Zero-range trimers of two identical ⁸⁸Sr bosons and one ⁷Li atom

Two identical ⁸⁸Sr bosons and one ⁷Li atom are at rest in the continuum, with orbital angular momentum L = 0. Units are such that ħ²/2m = 7/88 and 1. The ⁸⁸Sr–⁷Li and ⁸⁸Sr–⁸⁸Sr pairs have zero-range s-wave forces, which act only while the third particle's wave number q is below Λ = 1. The scattering length is a₁ = −20, −200, −1000, ∞, 5000, 300 or 10 for the first, with a₂ = −300. Enclose the trimers' energies E = −B.

Bounds and ranges are rounded outwards (lower ends down, upper ends up), with λ and each entry of Schur's maximum rounded up. Percentage excesses come from the printed bounds.

Counting levels. Below the dimer threshold, the number of levels under −B equals the number of eigenvalues above 1 of the Skorniakov–Ter-Martirosian kernel K(q, q′) on 0 < q < Λ (Birman–Schwinger). With k = ħ²/2m, a pair ij and its spectator l have kinetic energy κp² + νq², where κ = kᵢ + kⱼ and ν = kₗ + kᵢkⱼ/κ, and d(q) is the pair's inverse scattering amplitude. Passing a particle k from a pair κ to a pair κ′ contributes w/(π sin φ) times the Legendre function Q₀(z) = artanh(1/z), where sin φ = k/√(κκ′) and w counts the exchanges:
⁸⁸Sr–⁷Li has κ = 95/88 and ν ≈ 0.1532, so d₁(q) = √(0.1419q² + (88/95)B) − 1/a₁;
⁸⁸Sr–⁸⁸Sr has κ = 7/44 and ν = 183/176, so d₂(q) = √((183/28)q² + (44/7)B) − 1/a₂;
w = 1 and sin φ ≈ 0.9263 give K₁₁ ≈ 0.3436 Q₀[((95/88)q² + (95/88)q′² + B)/(2qq′)]/√(d₁(q) d₁(q′));
w = √2 and sin φ ≈ 0.1919 give K₁₂ ≈ 2.345 Q₀[((7/44)q² + (95/88)q′² + B)/((7/44)qq′)]/√(d₁(q) d₂(q′)).
K is symmetric, and its other blocks vanish. These decimals are rounded, and everything is calculated from the unrounded κ, ν and sin φ.

Scale invariance. At B = 1/a = 0 and without the cut-off, each block multiplies q^(is − 1/2) by 2w sinh(φs)/[s sin 2φ cosh(πs/2)], with q measured in units of √κ. At s = 0 these form the matrix [3.3941, 1.4500; 1.4500, 0], whose top eigenvalue is at most λ = 3.93. It falls to 1 at s₀ ∈ [1.59388, 1.59389], so when every a is infinite there is an Efimov tower, with energy ratios tending to exp(2π/s₀) ≈ 51.5. Since Q₀ is positive and falls as B grows, Schur's test rules out levels below −B if d(q) ≥ λq√(ν/κ) for all q < Λ. Take a₁ = ∞. The worst q is Λ, so B ≤ max of κ(λΛ√(ν/κ) + 1/a)² − νΛ², that is of 2.22 and 15.1.

Sharper tests. A trace of K² or K⁴ below 1 also excludes levels. For two-sided bounds, K is interpolated at n Gauss points on each of about 10 panels (more at shallower depths). Analyticity bounds the error in the Hilbert–Schmidt norm by a δ ∝ 3⁻ⁿ, and no eigenvalue moves by more. For the lowest level:
test | B ≥ | B ≤ | its excess over the best lower bound | time
Schur's test | – | 15.1 | 26728% | <0.01 s
tr K² < 1 | – | 0.0595 | 5.7% | 0.2 s
tr K⁴ < 1 | – | 0.056331 | 0.081% | 0.2 s
n = 7, δ ≈ 0.062 | 0.046 | 0.068 | 21% | 0.2 s
n = 10, δ ≈ 0.0023 | 0.0558 | 0.0567 | 0.74% | 0.2 s
n = 14, δ ≈ 2.8×10⁻⁵ | 0.056280 | 0.056291 | 0.010% | 0.3 s
n = 19, δ ≈ 1.2×10⁻⁷ | 0.05628529 | 0.05628541 | 0.00021% | 0.4 s
At that level K's largest eigenvalues in size are about 1.000, 0.178, −0.123, 0.046 and 0.014; all but the 1 are slack in the traces. The leading eigenvector is 90% ⁸⁸Sr–⁷Li and 10% ⁸⁸Sr–⁸⁸Sr. As the depth below threshold shrinks, the three highest eigenvalues rise (uncertified; the trace runs over all, unrounded):
depth | first | second | third | tr K²
6 | 0.0149 | 5.1×10⁻⁵ | 2.3×10⁻⁷ | 0.0002241
0.6 | 0.2098 | 0.0108 | 0.00080 | 0.04476
0.06 | 0.9727 | 0.1692 | 0.0430 | 0.9911
0.006 | 1.898 | 0.5866 | 0.2219 | 4.065
0.0006 | 2.535 | 1.097 | 0.5019 | 8.093
6×10⁻⁶ | 3.176 | 1.967 | 1.150 | 16.34
6×10⁻⁸ | 3.416 | 2.501 | 1.712 | 23.86

The spectrum, with n = 19 (14 for the last column) and up to five levels. Depths are measured from the threshold.
a₁ | threshold B | depths of the levels | any other is shallower than
−20 | 0 | [0.03926, 0.03927] | 2×10⁻¹⁰
−200 | 0 | [0.05444, 0.05445]; [0.0006705, 0.0006706] | 2×10⁻¹⁰
−1000 | 0 | [0.05591, 0.05592]; [0.0008747, 0.0008749]; [1.029×10⁻⁵, 1.030×10⁻⁵] | 2×10⁻¹⁰
∞ | 0 | [0.05628, 0.05629]; [0.0009299, 0.0009300]; [1.756×10⁻⁵, 1.757×10⁻⁵]; [3.105×10⁻⁷, 3.106×10⁻⁷]; [5.180×10⁻⁹, 5.181×10⁻⁹] | –
5000 | 4.318×10⁻⁸ | [0.05635, 0.05636]; [0.0009411, 0.0009412]; [1.918×10⁻⁵, 1.919×10⁻⁵]; [5.342×10⁻⁷, 5.343×10⁻⁷]; [2.953×10⁻⁸, 2.954×10⁻⁸] | –
300 | 1.199×10⁻⁵ | [0.05752, 0.05753]; [0.001113, 0.001114]; [4.253×10⁻⁵, 4.255×10⁻⁵]; [2.288×10⁻⁶, 2.289×10⁻⁶] | 1×10⁻⁹
10 | 0.01080 | [0.08928, 0.08929]; [0.004183, 0.004184] | 1×10⁻⁶
At a₁ = −20, −200 and −1000 the trimer is Borromean, as no pair binds.